Order of two Bloch levels at Z in a tetragonal lattice with space group P4̄m2

A particle in the infinite continuum has H = −∇² + V, with

V = 0.2 C₁ − 0.3 C₂ − 0.2 C₃ − 0.2 C₄
C₁ = cos x + cos y
C₂ = cos x cos y
C₃ = cos x cos z + cos y cos z
C₄ = cos x sin z − cos y sin z

The coordinates are the phases bᵢ·r of the cell's reciprocal basis, so ∇² = ∂x² + ∂y² + 1.5∂z², with energies in units of ħ²b₁²/2m. Reciprocal vectors G = (h, j, l) have integer entries, and |G|² = h² + j² + 1.5l².

At Bloch vector k = (0, 0, 1/2), sector A is even under (x, y, z) → (−x, y, z), and odd under (−y, −x, −z). Sector B is even under (−x, y, z) and (−y, x, −z). Bound their lowest levels, E_A and E_B, and Δ = E_B − E_A.

Bounds are rounded outwards (lower ones down, upper ones up). Percentages and bounds on Δ come from the printed numbers.

Term by term V ≥ −(0.2×2 + 0.3×1 + 0.2×2 + 0.2×2) = −1.5, and subdividing the cell proves V ≥ v = −1.11.

Sector A has symmetrized waves of kinetic energy 0.375, 1.375, 1.375, …, of which 13 are needed.

function | kinetic energy t | mean square
f₁ = sin(z/2) | 0.375 | 1/2
f₂ = cos x cos(z/2) − cos y cos(z/2) | 1.375 | 1/2
f₃ = cos x sin(z/2) + cos y sin(z/2) | 1.375 | 1/2
f₄ = cos x cos y sin(z/2) | 2.375 | 1/8
f₅ = sin(3z/2) | 3.375 | 1/2
f₆ = cos 2x cos(z/2) − cos 2y cos(z/2) | 4.375 | 1/2
f₇ = cos 2x sin(z/2) + cos 2y sin(z/2) | 4.375 | 1/2
f₈ = cos x cos(3z/2) − cos y cos(3z/2) | 4.375 | 1/2
f₉ = cos x sin(3z/2) + cos y sin(3z/2) | 4.375 | 1/2
f₁₀ = cos 2x cos y sin(z/2) + cos x cos 2y sin(z/2) | 5.375 | 1/4
f₁₁ = cos x cos y sin(3z/2) | 5.375 | 1/8
f₁₂ = cos 2x cos(3z/2) − cos 2y cos(3z/2) | 7.375 | 1/2
f₁₃ = cos 2x sin(3z/2) + cos 2y sin(3z/2) | 7.375 | 1/2

C₁f₁ = f₃
C₂f₁ = f₄
C₃f₁ = −(1/2) f₃ + (1/2) f₉
C₄f₁ = (1/2) f₂ − (1/2) f₈
Vf₁ = −0.1 f₂ + 0.3 f₃ − 0.3 f₄ + 0.1 f₈ − 0.1 f₉
C₁f₃ = f₁ + 2 f₄ + (1/2) f₇
C₂f₃ = (1/2) f₃ + (1/2) f₁₀
C₃f₃ = −(1/2) f₁ − f₄ + (1/2) f₅ − (1/4) f₇ + f₁₁ + (1/4) f₁₃
C₄f₃ = (1/4) f₆ − (1/4) f₁₂
Vf₃ = 0.3 f₁ − 0.15 f₃ + 0.6 f₄ − 0.1 f₅ − 0.05 f₆ + 0.15 f₇ − 0.15 f₁₀ − 0.2 f₁₁ + 0.05 f₁₂ − 0.05 f₁₃

So f₁ has energy θ = 0.375, and squared couplings (after normalization) w₂ = 0.1² = 0.01, w₃ = 0.3² = 0.09, w₄ = 0.3²/4 = 0.0225, w₈ = 0.1² = 0.01 and w₉ = 0.1² = 0.01. Orthogonal to f₁ and f₃, H ≥ t + v ≥ 1.375 − 1.11 = 0.265. So E = 0.146 is a lower bound if the Schur complement of H − E on f₁ and f₃ is nonnegative. Each other function lowers that by at most the product of its couplings over t + v − E, which leaves 1/2 × [[a, b], [b, c]], with
a = 0.229 − 0.01/0.119 − 0.0225/1.119 − 0.02/3.119 ≥ 0.1184
c = 1.079 − 0.09/1.119 − 0.01/2.119 − 0.025/3.119 − 0.02125/4.119 − 0.005/6.119 ≥ 0.9798
|b| = |0.3 + 0.045/1.119| ≤ 0.3403
As a > 0 and ac ≥ b², E_A ≥ 0.146. From above, f₁ + u f₃ has energy (0.375 + 0.6 u + 1.225 u²)/(1 + u²), and u = −0.32 gives E_A ≤ 0.280.

Sector B starts at t = 0.375, 1.375, 1.375, …, of which twelve are needed.

function | t | mean square
g₁ = cos(z/2) | 0.375 | 1/2
g₂ = cos x cos(z/2) + cos y cos(z/2) | 1.375 | 1/2
g₃ = cos x sin(z/2) − cos y sin(z/2) | 1.375 | 1/2
g₄ = cos x cos y cos(z/2) | 2.375 | 1/8
g₅ = cos 2x cos(z/2) + cos 2y cos(z/2) | 4.375 | 1/2
g₆ = cos x cos(3z/2) + cos y cos(3z/2) | 4.375 | 1/2
g₇ = cos x sin(3z/2) − cos y sin(3z/2) | 4.375 | 1/2
g₈ = cos 2x cos y cos(z/2) + cos x cos 2y cos(z/2) | 5.375 | 1/4
g₉ = cos 2x cos y sin(z/2) − cos x cos 2y sin(z/2) | 5.375 | 1/4
g₁₀ = cos 2x cos 2y cos(z/2) | 8.375 | 1/8
g₁₁ = cos 2x cos y cos(3z/2) + cos x cos 2y cos(3z/2) | 8.375 | 1/4
g₁₂ = cos 2x cos y sin(3z/2) − cos x cos 2y sin(3z/2) | 8.375 | 1/4

C₁g₁ = g₂
C₂g₁ = g₄
C₃g₁ = (1/2) g₂ + (1/2) g₆
C₄g₁ = (1/2) g₃ + (1/2) g₇
Vg₁ = 0.1 g₂ − 0.1 g₃ − 0.3 g₄ − 0.1 g₆ − 0.1 g₇
C₁g₄ = (1/2) g₂ + (1/2) g₈
C₂g₄ = (1/4) g₁ + (1/4) g₅ + (1/4) g₁₀
C₃g₄ = (1/4) g₂ + (1/4) g₆ + (1/4) g₈ + (1/4) g₁₁
C₄g₄ = −(1/4) g₃ − (1/4) g₇ + (1/4) g₉ + (1/4) g₁₂
Vg₄ = −0.075 g₁ + 0.05 g₂ + 0.05 g₃ − 0.075 g₅ − 0.05 g₆ + 0.05 g₇ + 0.05 g₈ − 0.05 g₉ − 0.075 g₁₀ − 0.05 g₁₁ − 0.05 g₁₂

Here θ = 0.375, and w₂ = 0.1² = 0.01, w₃ = 0.1² = 0.01, w₄ = 0.3²/4 = 0.0225, w₆ = 0.1² = 0.01 and w₇ = 0.1² = 0.01. Keeping g₁ and g₄, with E = 0.162 below 1.375 − 1.11:
a = 0.213 − 0.02/0.103 − 0.02/3.103 ≥ 0.0123
c = 0.55325 − 0.005/0.103 − 0.010625/3.103 − 0.0025/4.103 − (1/256)/7.103 ≥ 0.5001
b = −0.075
As a > 0 and ac ≥ b², E_B ≥ 0.162. From above, g₁ + u g₄ has energy (0.375 − 0.15 u + 0.59375 u²)/(1 + 0.25 u²), and u = 0.15 gives E_B ≤ 0.364.

So far −0.118 ≤ Δ ≤ 0.218, which leaves the order open. Now let P project on a sector's n functions of least kinetic energy, listed above or not. Ritz's upper bound ignores the rest. Schur's lower bound keeps the couplings to them, but lowers V to −1.11 among them. Aronszajn's lowers W = V + 1.11 ≥ 0 to WP(PWP)⁻¹PW, and also bounds the second level, which Temple's inequality needs.

sector | n | Ritz (upper) | Schur | Aronszajn | Temple | (upper − best lower)/splitting | time
A | 1 | 0.38 | −0.02 | 0.04 | no bound | 349% | 4 ms
A | 3 | 0.273 | 0.213 | 0.221 | 0.183 | 53% | 4 ms
A | 9 | 0.2421 | 0.2403 | 0.2404 | 0.2349 | 1.7% | 4 ms
A | 20 | 0.2406656 | 0.2406590 | 0.2406591 | 0.2405999 | 0.0067% | 5 ms
A | 47 | 0.24065961 | 0.24065960 | 0.24065960 | 0.24065955 | 1.0×10⁻⁵% | 8 ms
B | 1 | 0.38 | 0.15 | 0.17 | no bound | 216% | 5 ms
B | 3 | 0.355 | 0.323 | 0.324 | 0.301 | 32% | 5 ms
B | 9 | 0.33826 | 0.33802 | 0.33803 | 0.33708 | 0.24% | 5 ms
B | 20 | 0.3380720 | 0.3380682 | 0.3380682 | 0.3380290 | 0.0039% | 5 ms
B | 47 | 0.33806858 | 0.33806857 | 0.33806857 | 0.33806854 | 1.0×10⁻⁵% | 8 ms

Hence 0.09740896 ≤ Δ ≤ 0.09740898, and A is lower. Among all the levels at this k (uncertified), E_A is band 1 and E_B is band 2.

First-order perturbation theory gives Δ = 0, missing the splitting. Second order gives 0.375 − 0.1/1 − 0.0225/2 − 0.02/4 ≈ 0.25875 for A, which is provably too high, by about 19% of |Δ|. For B it gives 0.375 − 0.02/1 − 0.0225/2 − 0.02/4 ≈ 0.33875, which is provably too high, by about 0.70% of |Δ|.

Against E_A ≈ 0.240660, at n = 9 the Ritz value, 0.242026, is 0.001366 too high and the Schur bound, 0.240351, is 0.000309 too low. The omitted part of the state has mean kinetic energy 5.6 and mean potential −0.2 (uncertified), where the bound assumes −1.11. Giving every omitted function the least of their kinetic energies, 5.375, makes the Schur bound 0.240253, which multiplies its error by 1.3. Using the floor −1.5 instead makes the Schur bound 0.240176, which multiplies its error by 1.6.